Casimir bounds for a Heisenberg magnet on an infinite decorated chain of three sites per cell

Site i has spin sᵢ and spin vector Sᵢ (ħ = 1). H is the sum of h over all shifts of the site numbers by multiples of 3. Enclose the ground-state energy per cell, e₀, for
  (a) h = 2S₁·S₂ + 5S₁·S₃ + S₁·S₄ + 2S₂·S₅ + 5S₃·S₄ + 2S₃·S₆, with all spins 1/2
  (b) h = S₁·S₂ + S₁·S₃ + S₁·S₄ + S₂·S₅ + S₃·S₄ + S₃·S₆, with spin 5/2 on sites 1 and 2; 1/2 on site 3
  (c) h = 4S₁·S₂ + 4S₁·S₃ + 2S₁·S₄ + S₂·S₅ + S₃·S₄ + 4S₃·S₆, with all spins 5/2

(a) Giving each term its own lowest eigenvalue, e₀ ≥ −51/4. Larger blocks can do better, and the addition of angular momenta solves some of them. Translates of a term count as the same term.

If the spins of two groups of sites add up to p ≥ q, the scalar product of their spin vectors is at least −q(p + 1). Allowing stars (a site with some of its neighbours), write h as the sum of the left sides in
  2S₄·(S₃ + S₆) ≥ −2·(1/2)·2 = −2
  (3/2)S₄·(S₃ + S₅ + S₆) ≥ −(3/2)·(1/2)·(5/2) = −15/8
  (1/2)S₄·(S₁ + S₃ + S₅ + S₆ + S₇) ≥ −(1/2)·(1/2)·(7/2) = −7/8
  S₅·(S₂ + S₈) ≥ −(1/2)·2 = −1
  S₆·(S₃ + S₄ + S₇ + S₉) ≥ −(1/2)·3 = −3/2
The shared terms add up: 2 + 3/2 + 1/2 + 1 = 5 for S₃·S₄, S₁·S₃; 3/2 + 1/2 = 2 for S₁·S₂; (1/2)·2 = 1 for S₁·S₄; 1·2 = 2 for S₂·S₅, S₃·S₆. So e₀ ≥ −29/4 = −7.25.

Over all pairs of a group with total spin S, Σ Sᵢ·Sⱼ = [S(S+1) − Σ sᵢ(sᵢ+1)]/2. Allowing fully connected groups, write h as the sum of the left sides in
  2S₄·(S₃ + S₅ + S₆) ≥ −2·(1/2)·(5/2) = −5/2
  S₅·(S₂ + S₈) ≥ −1
  S₁·S₃ + S₁·S₄ + S₃·S₄ ≥ (3/4 − 3·(3/4))/2 = −3/4
  2[S₃·S₄ + S₃·S₆ + S₄·S₆] ≥ 2(3/4 − 3·(3/4))/2 = −3/2
Here 2 + 1 + 2 = 5 for S₃·S₄, S₁·S₃; 1·2 = 2 for S₂·S₅. So e₀ ≥ −23/4 = −5.75. Allowing bipartite blocks (two groups with every bond between them) gains nothing.

For an upper bound, take the state, repeated every six sites, with
  the singlets S₃·S₄ = S₅·S₈ = S₆·S₇ = −3/4
A bond between separate factors of the state gives ⟨Sᵢᶻ⟩⟨Sⱼᶻ⟩. Two cells give e₀ ≤ [5·(−3/4) + 2·(−3/4) + 5·(−3/4)]/2 = −9/2 = −4.5.

Hence −5.75 ≤ e₀ ≤ −4.5, a gap of 28% of the trial energy's depth below the spectrum's mean (at 0). A ring of 12 sites gives −5.080 (uncertified).

(b) Term by term, e₀ ≥ −61/2.

Allowing stars, write h as the sum of the left sides in
  (1/2)S₄·(S₁ + S₃ + S₅ + S₆ + S₇) ≥ −(1/2)·(5/2)·(19/2) = −95/8
  (1/2)S₅·(S₂ + S₄ + S₈) ≥ −(1/2)·(5/2)·(17/2) = −85/8
  (1/2)S₆·(S₃ + S₄ + S₇ + S₉) ≥ −(1/2)·(1/2)·7 = −7/4
Here (1/2)·2 = 1 for S₁·S₄, S₂·S₅, S₃·S₆; 1/2 + 1/2 = 1 for S₃·S₄, S₁·S₂, S₁·S₃. So e₀ ≥ −97/4 = −24.25. Allowing fully connected groups gains nothing. Allowing bipartite blocks gains nothing.

For an upper bound, take the state, repeated every six sites, with
  the singlet S₃·S₆ = −3/4
  S₁ᶻ = S₅ᶻ = 5/2, S₂ᶻ = S₄ᶻ = −5/2
Two cells give e₀ ≤ [(5/2)·(−5/2) + (5/2)·(−5/2) + (−5/2)·(5/2) − 3/4 + (−5/2)·(5/2) + (−5/2)·(5/2) + (5/2)·(−5/2)]/2 = −153/8 = −19.125.

Hence −24.25 ≤ e₀ ≤ −19.125, a gap of 27% of the trial energy's depth below the spectrum's mean (at 0).

(c) Term by term, e₀ ≥ −140.

Allowing stars, write h as the sum of the left sides in
  (3/2)S₁·S₂ ≥ −(3/2)·(5/2)·(7/2) = −105/8
  S₁·(S₂ + S₃) ≥ −(5/2)·6 = −15
  S₄·(S₁ + S₃ + S₅ + S₆ + S₇) ≥ −(5/2)·(27/2) = −135/4
  (1/2)S₅·(S₂ + S₄ + S₈) ≥ −85/8
  2S₆·(S₃ + S₄ + S₉) ≥ −2·(5/2)·(17/2) = −85/2
Here 3/2 + 1 + 1 + 1/2 = 4 for S₁·S₂; 1 + 1 + 2 = 4 for S₁·S₃; 1·2 = 2 for S₁·S₄; (1/2)·2 = 1 for S₂·S₅; 2·2 = 4 for S₃·S₆. So e₀ ≥ −115.

Allowing fully connected groups, write h as the sum of the left sides in
  2S₁·S₂ ≥ −2·(5/2)·(7/2) = −35/2
  (1/2)S₁·(S₂ + S₃) ≥ −(1/2)·(5/2)·6 = −15/2
  S₄·(S₁ + S₅ + S₆ + S₇) ≥ −(5/2)·11 = −55/2
  (1/2)S₅·(S₂ + S₄ + S₈) ≥ −85/8
  (3/2)S₆·(S₃ + S₄ + S₉) ≥ −(3/2)·(5/2)·(17/2) = −255/8
  S₃·S₄ + S₃·S₆ + S₄·S₆ ≥ (3/4 − 3·(35/4))/2 = −51/4
Here 2 + 1/2 + 1 + 1/2 = 4 for S₁·S₂; 1/2 + 1 + 3/2 + 1 = 4 for S₁·S₃; 1·2 = 2 for S₁·S₄; (1/2)·2 = 1 for S₂·S₅; (3/2)·2 + 1 = 4 for S₃·S₆. So e₀ ≥ −431/4 = −107.75. Allowing bipartite blocks gains nothing.

For an upper bound, take the state, repeated every six sites, with
  S₁ᶻ = S₅ᶻ = S₆ᶻ = −5/2, S₂ᶻ = S₃ᶻ = S₄ᶻ = 5/2
Two cells give e₀ ≤ [4·(−5/2)·(5/2) + 4·(−5/2)·(5/2) + 2·(−5/2)·(5/2) + (5/2)·(−5/2) + (5/2)·(5/2) + 4·(5/2)·(−5/2) + 4·(5/2)·(−5/2) + 4·(5/2)·(−5/2) + 2·(5/2)·(−5/2) + (−5/2)·(5/2) + (−5/2)·(−5/2) + 4·(−5/2)·(5/2)]/2 = −175/2 = −87.5.

Hence −107.75 ≤ e₀ ≤ −87.5, a gap of 23% of the trial energy's depth below the spectrum's mean (at 0).